TM gap above band 1 of a hexagonal photonic crystal of round rods, with plane group p6mm

Light in the plane of an infinite crystal obeys −∇²E = (2πν)² εE, for the field perpendicular to the plane, where ν is 1 over the vacuum wavelength. The cell is spanned by two unit vectors 120° apart. With centres in fractional coordinates, ε = 4 in a disc of radius 0.34 centred at (0, 0); and ε = 1 elsewhere. Bound max ν₁(k) and min ν₂(k) over the Brillouin zone.

Bounds, including that on |k|, are rounded outwards (lower ones down, upper ones up). So are the percentages that bound gap/midgap, which come from the printed bounds on ν.

Wave vectors are listed in the reciprocal basis, so exp(2πi G·r) is periodic for integers G = (h, j), and |G|² = (4/3)[h² + hj + j²]. The discs fill f = π×0.34²/(√3/2) ≈ 0.4194 of the cell. So ε has mean 2.258 and Fourier coefficients 3 × f F S, where F = 2J₁(x)/x at x = 2π|G| × radius, and S is the mean of exp(−2πi G·r) over the centres. These are the first few, with each entry calculated from unrounded values:

G | G² | x | F | S | coefficient
(1, 0) | 4/3 | 2.47 | 0.410 | 1 | 0.515
(1, 1) | 4 | 4.27 | −0.076 | 1 | −0.096
(2, 0) | 16/3 | 4.93 | −0.129 | 1 | −0.163
(2, 1) | 28/3 | 6.53 | −0.045 | 1 | −0.056
(3, 0) | 12 | 7.40 | 0.030 | 1 | 0.037
(2, 2) | 16 | 8.55 | 0.064 | 1 | 0.080
(3, 1) | 52/3 | 8.89 | 0.058 | 1 | 0.073

Write [g] for a function's matrix in the kept plane waves. Ritz's method, with [ε], gives upper bounds. By Cauchy–Schwarz, multiplication by a positive g is at least the operator that is [1/g]⁻¹ on those waves and 0 on the rest. Apply that to g = c − ε, with a constant c > 4. The omitted waves then decouple and see ε = c. So replacing [ε] by c − [1/g]⁻¹ gives lower bounds, so long as each omitted wave has |k + G|² ≥ cν².

For example, at k = (1/2, 0) keep the two waves with |k + G|² = 1/3, the next having 1. The better standing wave puts 0.4194 + 0.1717 of its square in the discs, so its Ritz value is ν² ≈ (1/3)/(0.5911×4 + 0.4089×1), and ν₁ ≤ 0.347. For ν = 0.328, c ≈ 9.295, and the replacement's larger eigenvalue is c − 1/(0.5911×0.18886 + 0.4089×0.12055) ≈ 3.081, at most |k|²/ν² ≈ 3.098. So ν₁ ≥ 0.328 there.

Symmetry and time reversal leave 1/12 of the zone, a triangle with corners Γ = (0, 0), M = (1/2, 0) and K = (1/3, 1/3). There |k| ≤ 0.667, so c = (least omitted |G| − 0.667)²/0.69², rounded down, serves up to ν = 0.69. Where a coarse search puts the edges:

waves | next G² | c | ν₁ at K | ν₂ at M | time
13 | 16/3 | 5.66 | [0.3546, 0.3632] | [0.399, 0.427] | 4 ms
43 | 52/3 | 25.6 | [0.36219, 0.36276] | [0.4223, 0.4239] | 6 ms
121 | 48 | 82.3 | [0.362628, 0.362722] | [0.42348, 0.42375] | 24 ms
349 | 388/3 | 240 | [0.362697, 0.362716] | [0.423674, 0.423725] | 0.2 s

With 349 waves, the symmetry points and corners have:

k | vacuum ν² | ν₁ | ν₂
Γ | 0, 4/3 (×6) | [0.000, 0.001] | [0.645, 0.646]
M | 1/3 (×2) | [0.335, 0.336] | [0.423, 0.424]
K | 4/9 (×3) | [0.362, 0.363] | [0.482, 0.483]

The quadratic form is convex in k. So on a triangle, the top Ritz value in the centre's lowest state is greatest at a corner, and bounds ν₁ from above. Five triangles give ν₁ ≤ 0.3882:

corners | its ν there
Γ, M, (1/6, 1/6) | 0.0346, 0.3759, 0.2186
(1/6, 1/6), (1/3, 1/12), (1/4, 1/4) | 0.2210, 0.2839, 0.3192
(1/4, 1/4), (1/3, 1/12), (1/3, 5/24) | 0.3164, 0.2856, 0.3401
(1/4, 1/4), (1/3, 5/24), K | 0.3244, 0.3383, 0.3823
(1/3, 1/12), M, K | 0.3028, 0.3440, 0.3882

For ν₂, take the lower-bound form, replace it by its tangent in k at the centre, and add a large penalty, of rank one, on its own lowest state there. The least eigenvalue is then at most ν₂², and concave in k, so it's least at a corner. Five triangles give ν₂ ≥ 0.3895:

corners | its ν there
Γ, (1/4, 0), (1/6, 1/6) | 0.6357, 0.5425, 0.5293
(1/6, 1/6), (1/3, 1/12), K | 0.5252, 0.4711, 0.4268
(1/4, 0), (1/3, 1/12), (1/6, 1/6) | 0.5435, 0.4718, 0.5339
(1/4, 0), M, (1/3, 1/12) | 0.5364, 0.3895, 0.4755
(1/3, 1/12), M, K | 0.4594, 0.4049, 0.4433

Now bisect the worst cell repeatedly, each half keeping its parent's bound if that is better.

triangles | max ν₁ ≤ | min ν₂ ≥ | gap/midgap ≥ | time
1 + 1 | 0.4231 | 0.3697 | not proved | 93 ms
5 + 5 | 0.3882 | 0.3895 | 0.3% | 0.6 s
20 + 20 | 0.3633 | 0.4230 | 15.1% | 2.4 s
80 + 80 | 0.3628 | 0.4236 | 15.4% | 8.3 s

So 0.3628 < ν < 0.4236 has no TM mode. Conversely ν₁ ≥ 0.362697 at K and ν₂ ≤ 0.423725 at M, which encloses both edges and limits the ratio to 15.6%. Before rounding, the cutoff's uncertainty in those two levels makes up nearly all of the enclosures' combined width. Those two Ritz states hold 95% and 66% of their electric energy where ε = 4.

TE modes fill this gap: band 1 runs from 0 at Γ to above 0.485 at K.

With 151 waves and other sizes:

radius | max ν₁ | min ν₂
0.295 | [0.380, 0.381] | [0.464, 0.465]
0.325 | [0.367, 0.368] | [0.436, 0.438]
0.355 | [0.358, 0.359] | [0.410, 0.411]
0.385 | [0.350, 0.351] | [0.385, 0.386]

Raising ε anywhere lowers every frequency, so 0.381 < ν < 0.385 stays free of TM modes even if each radius errs independently by up to 0.045.